The bottom of a frustrated band on an infinite decorated chain of four sites per cell

The operator cᵢ† puts a particle on site i. H is the sum of h over all shifts of the site numbers by multiples of 4. Enclose the lowest one-particle energy E₀ for
  (a) h = (c₁†c₂ − 2c₁†c₃ − c₁†c₆ − c₂†c₆ − 2c₃†c₄ + c₄†c₅ + c₄†c₆ + c₄†c₈ + h.c.) − c₁†c₁ + 2c₂†c₂ − c₃†c₃
  (b) h = (−c₁†c₂ − c₁†c₃ − 2c₁†c₆ − 2c₂†c₆ − 2c₃†c₄ − 2c₄†c₅ + c₄†c₆ − c₄†c₈ + h.c.) + 2c₁†c₁ + 2c₂†c₂ + 2c₃†c₃
  (c) h = (c₁†c₂ + c₁†c₃ + 2c₁†c₆ + c₂†c₆ + c₃†c₄ + c₄†c₅ + c₄†c₆ + 2c₄†c₈ + h.c.) + c₁†c₁ + 2c₂†c₂ + 2c₄†c₄
  (d) h = (2c₁†c₂ − c₁†c₃ − c₁†c₆ − c₂†c₆ − c₃†c₄ + c₄†c₅ + 2c₄†c₆ + c₄†c₈ + h.c.) − c₂†c₂

Bounds are rounded outwards (lower ones down, upper ones up). Percentages come from the rounded numbers as printed.

(a) For amplitudes that gain a phase z = exp(ik) per cell, H becomes
  [−1, 1 − z, −2, z⁻¹]
  [1 − z⁻¹, 2 − z − z⁻¹, 0, z⁻¹]
  [−2, 0, −1, −2]
  [z, z, −2, z + z⁻¹]
Making every hopping negative can only lower E₀, as replacing ψ by |ψ| shows. The least ratio Hψ/ψ of any positive ψ is then a lower bound (Barta). With all hoppings negative and z = 1, (8, 5, 8, 9) goes to (−43, −25, −42, −47), so E₀ ≥ −43/8 ≥ −5.38.

With the true signs, and x = cos k in [−1, 1], the leading minors of H + 4.8 are
  3.8
  −5.6x + 23.84 ≥ 18.24, least at x = 1
  −13.28x + 63.392 ≥ 50.112, least at x = 1
  −42.56x² + 131.84x + 188.2416 ≥ 13.8416, least at x = −1
The last is never negative and the others are positive, so by Sylvester's criterion E₀ ≥ −4.8. But det(H + 4.7) = −39.96x² + 125.94x + 160.1181 is −5.7819 at x = −1, so a level lies below −4.7.

Hence −4.8 ≤ E₀ ≤ −4.7, a gap of 2.1% of the upper bound's depth below the spectrum's mean (at 0). Numerically (uncertified) E₀ ≈ −4.7307, so the lower bound has 69% of the slack.

(b) Now H(z) is
  [2, −1 − 2z, −1, −2z⁻¹]
  [−1 − 2z⁻¹, 2 − 2z − 2z⁻¹, 0, z⁻¹]
  [−1, 0, 2, −2]
  [−2z, z, −2, −z − z⁻¹]
With all hoppings negative and z = 1, (6, 8, 3, 8) goes to (−31, −42, −16, −42), so E₀ ≥ −16/3 ≥ −5.34.

With the true signs, the leading minors of H + 3.9 are
  5.9
  −27.6x + 29.81 ≥ 2.21, least at x = 1
  −158.84x + 169.979 ≥ 11.139, least at x = 1
  349.68x² − 750.634x + 402.2281 ≥ 1.2741, least at x = 1
So E₀ ≥ −3.9. But det(H + 3.8) = 339.52x² − 699.312x + 358.6256 is −1.1664 at x = 1, so a level lies below −3.8.

Hence −3.9 ≤ E₀ ≤ −3.8, a gap of 1.9% of the upper bound's depth below the spectrum's mean (at 3/2). Numerically E₀ ≈ −3.8541, so the upper bound has 54% of the slack.

(c) Now H(z) is
  [1, 1 + 2z, 1, z⁻¹]
  [1 + 2z⁻¹, 2 + z + z⁻¹, 0, z⁻¹]
  [1, 0, 0, 1]
  [z, z, 1, 2 + 2z + 2z⁻¹]
With all hoppings negative and z = 1, (5, 5, 3, 6) goes to (−19, −21, −11, −25), so E₀ ≥ −21/5 = −4.2.

With the true signs, the leading minors of H + 3.4 are
  4.4
  4.8x + 18.76 ≥ 13.96, least at x = −1
  14.32x + 58.384 ≥ 44.064, least at x = −1
  61.28x² + 321.664x + 266.9936 ≥ 6.6096, least at x = −1
So E₀ ≥ −3.4. But det(H + 3.3) = 56.72x² + 294.082x + 237.1871 is −0.1749 at x = −1, so a level lies below −3.3.

Hence −3.4 ≤ E₀ ≤ −3.3, a gap of 2.2% of the upper bound's depth below the spectrum's mean (at 5/4). Numerically E₀ ≈ −3.3028, so the lower bound has 97% of the slack.

(d) Now H(z) is
  [0, 2 − z, −1, z⁻¹]
  [2 − z⁻¹, −1 − z − z⁻¹, 0, 2z⁻¹]
  [−1, 0, 0, −1]
  [z, 2z, −1, z + z⁻¹]
With all hoppings negative and z = 1, (6, 9, 2, 6) goes to (−35, −57, −12, −38), so E₀ ≥ −19/3 ≥ −6.34.

With the true signs, the leading minors of H + 3.9 are
  3.9
  −3.8x + 6.31 ≥ 2.51, least at x = 1
  −12.82x + 21.709 ≥ 8.889, least at x = 1
  −29.64x² − 12.78x + 45.4051 ≥ 2.9851, least at x = 1
So E₀ ≥ −3.9. But det(H + 3.8) = −27.36x² − 13.52x + 35.1616 is −5.7184 at x = 1, so a level lies below −3.8.

Hence −3.9 ≤ E₀ ≤ −3.8, a gap of 2.8% of the upper bound's depth below the spectrum's mean (at −1/4). Numerically E₀ ≈ −3.8673, so the upper bound has 67% of the slack.